Weighted clusters for the spin-1 bilinear-biquadratic model on a bond-depleted checkerboard lattice, J = (1, 1, 0.5), b = −0.5

Spins 1 sit on an infinite checkerboard lattice with 1/6 of its bonds removed. Its 2D cell has four sites (A1 to A4), and A2(0,1) is A2 shifted by (0,1) cells. Each cell's ten bonds form three symmetry classes:
class 1, J₁ = 1: A1–A2(0,1), A1–A3(1,0), A2–A4(1,0), A3–A4(0,1) (making squares)
class 2, J₂ = 1: A1–A2, A1–A3, A2–A4, A3–A4 (making squares)
class 3, J₃ = 0.5: A1–A4, A2–A3 (making dimers)
H = Σ J [Sᵢ·Sⱼ + b (Sᵢ·Sⱼ)²] counts each bond once, with b = −0.5 and ħ = 1. Bound the ground-state energy per site, e.

Bounds are rounded outwards (lower ones down, upper ones up). Gaps and percentages come from the printed numbers.

Let c₁, c₂, c₃ be the means of ⟨S·S⟩ over each class and q₁, q₂, q₃ those of ⟨(S·S)²⟩ over each class. Then e = c₁ + c₂ + 0.25 c₃ − 0.5 q₁ − 0.5 q₂ − 0.125 q₃. One bond has S·S = −2, −1, 1 at total spin 0, 1, 2, with levels −4, −1.5, 0.5 in classes 1 and 2; −2, −0.75, 0.25 in class 3. Term by term, e ≥ −2 × 4 − (1/2) × 2 = −9.0000.

Any state bounds e from above. These repeat a unit along the given cell vectors, perhaps with commuting or disjoint gates on top, so that interval arithmetic can evaluate them on the infinite lattice.
optimized unit | repeated by | e ≤
four unentangled spins | (1,0) (0,1) | −3.875 + 10⁻⁶
two 10-site clusters | (2,−1) (1,2) | −4.2356
two 10-site clusters joined by four 3-site and four 2-site gates | (2,−1) (1,2) | −4.4044

For Anderson's cluster bound, spread one cell's total couplings, 4 for c₁, 4 for c₂, 1 for c₃, −2 for q₁, −2 for q₂ and −0.5 for q₃, over the matching terms in a cluster, to make an operator W. Averaged over its symmetry copies, ⟨W⟩ = 4e in the ground state, so e ≥ λ/4 for its lowest eigenvalue λ. The weights can be tuned, and other terms added with weights that cancel over equivalent places, since neither changes that average. These are five of 29 clusters tried with tuned weights, each the best trade-off of bound and simplicity in its size range, except IV, picked as a weaker contrast:
I, A1 with four of its five neighbours: A1, A2, A3, A2(0,1), A3(1,0)
II, A1 with four of its five neighbours and one further site: A1, A2(0,1), A3(1,0), A4(1,1), A2, A3
III, a class-3 bond with its six neighbours: A1, A4, A2, A3, A2(−1,0), A2(0,1), A3(1,0), A3(0,−1)
IV, a class-2 bond with four of its six neighbours and two further sites: A1, A2, A3, A4, A3(1,0), A4(1,0), A1(−1,0), A2(−1,0)
V, a class-3 bond with its six neighbours and two further sites: A1, A4, A2, A3, A2(−1,0), A2(0,1), A3(1,0), A3(0,−1), A1(−1,−1), A4(1,1)

The table has certified lower bounds on e, with the number of free weights in brackets. The gap is from a row's best bound to the best trial state's energy, relative to 2.9044, that state's depth below the infinite-temperature energy −1.5.
cluster | sites | bonds by class | equal weights | tuned weights | added pair terms | added four-site terms | gap | seconds
I | 5 | 2+2+1 | −4.7275 | none free | none free | none free | 11% | <0.1
II | 6 | 4+2+1 | −4.9951 | −4.7238 (2) | −4.7168 (4) | none free | 11% | 0.2
III | 8 | 4+4+2 | −4.7170 | −4.6613 (2) | none free | none free | 8.8% | 0.5
IV | 8 | 4+6+2 | −5.3662 | −5.2678 (4) | none free | −5.2678 (5) | 30% | 0.6
V | 10 | 8+4+2 | −4.9370 | −4.6530 (4) | −4.6381 (6) | not run | 8.0% | 11
On V, tuned weights close 53% of the gap from −4.9370 and added pair terms 2.8%. The 6 sites of II beat the 8 of IV by 0.551.

Number the sites of III from 1 to 8. Each row's terms share its weight evenly.
for | terms | equal weight | mean in a ground state of that W | tuned weight
c₁ | 1–6, 1–7, 2–5, 2–8 | 4 | −1.270 | 4
c₂ | 1–3, 1–4, 2–3, 2–4 | 4 | −1.135 | 4
c₃ | 1–2 | 0.5 | 0.691 | −0.62
c₃ | 3–4 | 0.5 | 0.961 | 1.62
q₁ | 1–6, 1–7, 2–5, 2–8 | −2 | 2.468 | −2
q₂ | 1–3, 1–4, 2–3, 2–4 | −2 | 2.304 | −2
q₃ | 1–2 | −0.25 | 1.087 | −0.44
q₃ | 3–4 | −0.25 | 1.039 | −0.06
Equal weights let c₃ be 0.691 on 1–2 but 0.961 on the equivalent 3–4. Tuning gives these two terms the weights −0.62 and 1.6, and both means become 0.783 in a mixture of the tuned W's lowest states. For total Sᶻ = 2, 3, 4, 5, 6, W's lowest levels are −18.6456, −18.6456, −18.6456, −12.9502, −7.9194, and no other sector goes below the least of them. With these rounded weights, interval Cholesky factorization proves W ≥ −18.6457, so e ≥ −4.6615. The table's −4.6613 comes from a separate certificate, with the weights tuned to seven decimals.

The best lower bound is the table's entry for V with added pair terms, whose certificate isn't printed. So −4.6381 ≤ e ≤ −4.4044, which is 0.5294 to 0.7631 below the unentangled state's −3.875. Diagonalizing 12 sites with periods (1,1) (1,−2) gives an uncertified −4.6024.
uncertified mean | optimum of cluster V | best trial state | difference × coefficient in e
c₁ | −1.2365 | −1.1367 | 0.0998
c₂ | −1.1332 | −1.1188 | 0.0144
c₃ | 0.8077 | 0.8538 | 0.0115
q₁ | 2.3919 | 2.2414 | 0.0753
q₂ | 2.2849 | 2.2258 | 0.0296
q₃ | 1.0546 | 1.0300 | 0.0031
The last column adds up to 0.2337, which is cluster V's gap.

Retuning cluster III, without added terms, at other values of b gives these bounds, beside some of its uncertified means:
b | e ≥ | q₁ | q₂ | q₃
−1.1 | −7.6939 | 2.45 | 2.37 | 1.16
−0.9 | −6.6749 | 2.44 | 2.35 | 1.13
−0.7 | −5.6633 | 2.43 | 2.33 | 1.10
−0.3 | −3.6721 | 2.39 | 2.26 | 1.04
−0.1 | −2.7005 | 2.35 | 2.20 | 1.02
0.3 | −0.8449 | 2.18 | 1.97 | 1.05
Used as a trial state at another b, the original ground state has energy e + (q₁ + q₂ + 0.25 q₃)(b + 0.5), which can't be below that row's bound. Since e ≤ −4.4044, b = 0.3 gives q₁ + q₂ + 0.25 q₃ ≥ (−0.8449 + 4.4044)/0.8 ≥ 4.449 and b = −1.1 gives q₁ + q₂ + 0.25 q₃ ≤ (−7.6939 + 4.4044)/(−0.6) ≤ 5.483.